A particle in a convex triangle

The vertices are A(0, 0), B(4, 0) and C(0, 3). Bound the lowest eigenvalue λ of the continuum −∇² with hard walls.

Bounds are rounded outwards (lower ones down, upper ones up), and mean energies are rounded up. Gaps come from the printed bounds.

Each side has a linear function d that vanishes on it, and a point's distance from it is d/|∇d|.

side | function | length | value at (1, 1) | length/distance
AB | d₁ = y | 4 | 1 | 4
BC | d₂ = 12 − 3x − 4y | 5 | 5 | 5
CA | d₃ = x | 3 | 1 | 3

The area is S = 6, the perimeter P = 12.000, and the last column adds up to Q = 12.000. As 4d₁ + d₂ + 3d₃ = 12, the inradius is R ≤ 12/(4 + 5 + 3) ≤ 1.000. With j = 2.4048255… the first zero of J₀, the classical inequalities for convex regions give:

name | inequality | bound
Hersch | λ ≥ (π/2R)² | 2.467
Makai | λ ≥ (πP/4S)² | 2.467
Faber–Krahn | λ ≥ πj²/S | 3.028
Pólya–Szegő | λ ≤ j²Q/2S | 5.784
Pólya | λ ≤ (πP/2S)² | 9.870

Next, |∇ψ|² = (1/13)(2∂xψ − 3∂yψ)² + (1/13)(3∂xψ + 2∂yψ)². The longest chords in these directions are 1×(2, −3) (between C and (2, 0)) and (12/17)×(3, 2) (between A and (36/17, 24/17)). On a chord t×v, the squared derivative along v costs at least π²/t², so λ ≥ π²(1/13 + 289/1872) ≥ 2.282.

Barta's bound is the infimum of −∇²φ/φ for a positive φ. With φ = d₁ d₂ d₃ that ratio is

8/(d₁d₂) + 6/(d₂d₃).

Exact Bernstein coefficients on 14 triangles show it to be at least 2.71. At (0.9, 0.9), where d = (0.9, 5.7, 0.9), it is 2.729. This bound is below Faber–Krahn's.

Crouzeix–Raviart elements prove λ₂ ≥ 8.10, so Temple's bound is mean − variance/(8.10 − mean). The trial states are d₁d₂d₃ times a polynomial. The mean energy and variance below belong to the polynomial that is best for Temple, and Rayleigh's upper bound has its own.

degree | terms | mean | variance | Temple | Rayleigh | gap/Rayleigh | time
0 | 1 | 4.8612 | 15.3395 | 0.125 | 4.8612 | 97% | 3 ms
1 | 3 | 4.472 | 7.072 | 2.522 | 4.470 | 44% | 4 ms
2 | 6 | 4.3331 | 1.17 | 4.022 | 4.245 | 5.3% | 5 ms
4 | 15 | 4.2227 | 0.1183 | 4.1921 | 4.2001 | 0.19% | 8 ms
6 | 28 | 4.19948 | 0.002735 | 4.19877 | 4.19894 | 0.0040% | 10 ms
8 | 45 | 4.1989225 | 5.5×10⁻⁶ | 4.1989210 | 4.1989223 | 3.1×10⁻⁵% | 20 ms

Lehmann–Goerisch with 316 quintic finite-element functions gives 4.19892214 ≤ λ ≤ 4.19892234. Rayleigh's 4.1989223 remains the best upper bound.